Density-matrix conditions for a seven-site cluster with 10 bonds in the attractive Hubbard model

The seven sites have one orbital each, and the 10 bonds are 1–2–3–4–5–6, 1–5, 1–6, 2–7, 3–5 and 5–7. The Hamiltonian is H = −t Σ hᵢⱼ + U Σ nᵢ↑nᵢ↓, where hᵢⱼ = Σσ (c†ᵢσ cⱼσ + h.c.) hops along a bond. Here t = −1 and U = −4, so energies are in units of |t|.

We bound E₀, the lowest energy of this finite lattice model with four electrons and any spin, by minimizing ⟨H⟩ under conditions that every two-electron density matrix obeys. The dual solutions are verified in interval arithmetic.

Bounds are rounded outwards (lower ones down, upper ones up). Gaps, gains and their percentages come from the printed numbers, and those marked ≤ are rounded up.

The one-electron levels are −2.460, −1.381, −1, 0, 0.766, 1 and 3.075, so four free electrons close a shell below a gap of 0.381. The best determinant found gives E₀ ≤ −11.1631 and a Lanczos vector of spin 0 over 441 determinants gives E₀ ≤ −11.8695, a correlation energy of 0.7064.

Averaged over spin rotations and the symmetry (1↔3, 4↔6), the one- and two-electron density matrices have 365 distinct entries, which fix ⟨H⟩ and are tied by ⟨Σnᵢ⟩ = 4 and ⟨c†c(Σnᵢ − 4)⟩ = 0. Condition D asks for ⟨A†A⟩ ≥ 0 for every combination A of products cc, which gives blocks of 28 singlet and 21 triplet pairs. Alone, it lets all 6 electron pairs take the ground state of two electrons with the one-body terms divided by 3. That energy is at least −4.3374 for a singlet and −1.2803 for a triplet, so E₀ ≥ 6×(−4.3374) = −26.0244. This puts 2.41 electrons in one orbital.

Q does the same for c†c†, and G for c†c less a constant, with 49 charge and 49 spin operators. T1 and T2 ask for ⟨A†A + AA†⟩ ≥ 0 with A made of ccc or of c†cc, in which three-electron terms cancel; T2 has 343 spin-½ and 147 spin-3/2 operators. Symmetry splits the blocks further.

conditions | largest block | seconds | E₀ ≥ | gap/correlation energy
DQ | 18 | 0.1 | −25.792 | 1971%
DG | 29 | 0.2 | −11.983 | 16%
DQG | 29 | 0.3 | −11.9812 | 16%
DQG + T1 | 60 | 0.5 | −11.9763 | 15%
DQG + T2 terms within a bond | 41 | 0.2 | −11.9812 | 16%
DQG + T2 terms on any two sites | 77 | 0.4 | −11.9454 | 11%
DQG + T1 + T2 | 185 | 3.7 | −11.8867 | 2.4%

The optima found violate the missing conditions by these lowest eigenvalues, for A with a unit vector of coefficients over distinct products of spin orbitals.

optimum | Q (singlet, triplet) | G (charge, spin) | T1 (spin ½, 3/2) | T2 (spin ½, 3/2)
D | −0.49, −0.49 | −1.1, −2.4 | −0.68, −0.67 | −2.4, −2.4
DQ | imposed | −0.92, −1.2 | −0.32, −0.31 | −1.2, −1.2
DG | −0.0077, ≥ 0 | imposed | −0.020, ≥ 0 | −0.041, −0.016
DQG | imposed | imposed | −0.013, ≥ 0 | −0.035, −0.015
DQG + T1 | imposed | imposed | imposed | −0.024, −0.013

A most violated T2 operator at the DQG optimum has 2%, 51% and 47% of its weight on one, two and three sites. Of the 0.0945 that T1 and T2 gain together, T1 alone brings 5% and T2 within bonds 0%. Taking one block out of DQG lowers its unrounded bound by 13.363 for G's spin block, 0.048 for D's singlets, 0.016 for G's charge block, 0.012 for D's triplets and 0.001 for Q's singlets, and by under 0.001 for Q's triplets. Some of the uncertified optimal moments compare with the symmetry-averaged trial state's as follows.

moment | DQ | DQG | all five | trial state
⟨n₁⟩ | 0.591 | 0.508 | 0.501 | 0.495
⟨n₂⟩ | 0.568 | 0.634 | 0.654 | 0.664
⟨n₄⟩ | 0.483 | 0.508 | 0.493 | 0.490
⟨n₅⟩ | 0.854 | 1.076 | 1.114 | 1.133
⟨n₇⟩ | 0.430 | 0.258 | 0.242 | 0.235
⟨n₁↑n₁↓⟩ | 0.837 | 0.175 | 0.168 | 0.164
⟨n₂↑n₂↓⟩ | 0.798 | 0.218 | 0.222 | 0.226
⟨n₄↑n₄↓⟩ | 0.695 | 0.195 | 0.184 | 0.181
⟨n₅↑n₅↓⟩ | 1.196 | 0.414 | 0.425 | 0.431
⟨n₇↑n₇↓⟩ | 0.606 | 0.068 | 0.057 | 0.052
⟨h₁₂⟩ | −0.336 | −0.795 | −0.807 | −0.815
⟨h₁₅⟩ | −0.344 | −0.512 | −0.496 | −0.492
⟨h₁₆⟩ | −0.254 | −0.426 | −0.423 | −0.415
⟨h₂₇⟩ | −0.304 | −0.520 | −0.511 | −0.511
⟨h₄₅⟩ | −0.297 | −0.738 | −0.765 | −0.779
⟨S₁·S₂⟩ | −0.026 | −0.046 | −0.049 | −0.050
⟨S₁·S₅⟩ | −0.025 | −0.023 | −0.023 | −0.023
⟨S₁·S₆⟩ | −0.021 | −0.028 | −0.028 | −0.029
⟨S₂·S₇⟩ | −0.025 | −0.026 | −0.026 | −0.026
natural occupation 1 | 1.189 | 1.796 | 1.800 | 1.809
natural occupation 2 | 0.769 | 1.290 | 1.331 | 1.347
natural occupation 3 | 0.657 | 0.519 | 0.494 | 0.477
natural occupation 4 | 0.463 | 0.165 | 0.166 | 0.165

As the electron number N varies, the first three rungs give these lower bounds.

N | best determinant | trial spin | E₀ ≤ | DQ | DG | DQG | last gap/correlation energy
2 | −6.06979 | 0 | −6.47931 | −6.47932 | −6.47932 | −6.47932 | ≤0.01%
3 | −7.981 | 1/2 | −8.343 | −14.074 | −9.106 | −9.106 | 211%
4 | −11.1631 | 0 | −11.8695 | −25.792 | −11.983 | −11.9812 | 16%
5 | −12.620 | 1/2 | −13.540 | −41.601 | −14.614 | −14.593 | 114%
6 | −15.812 | 0 | −16.908 | −61.253 | −17.176 | −17.152 | 22%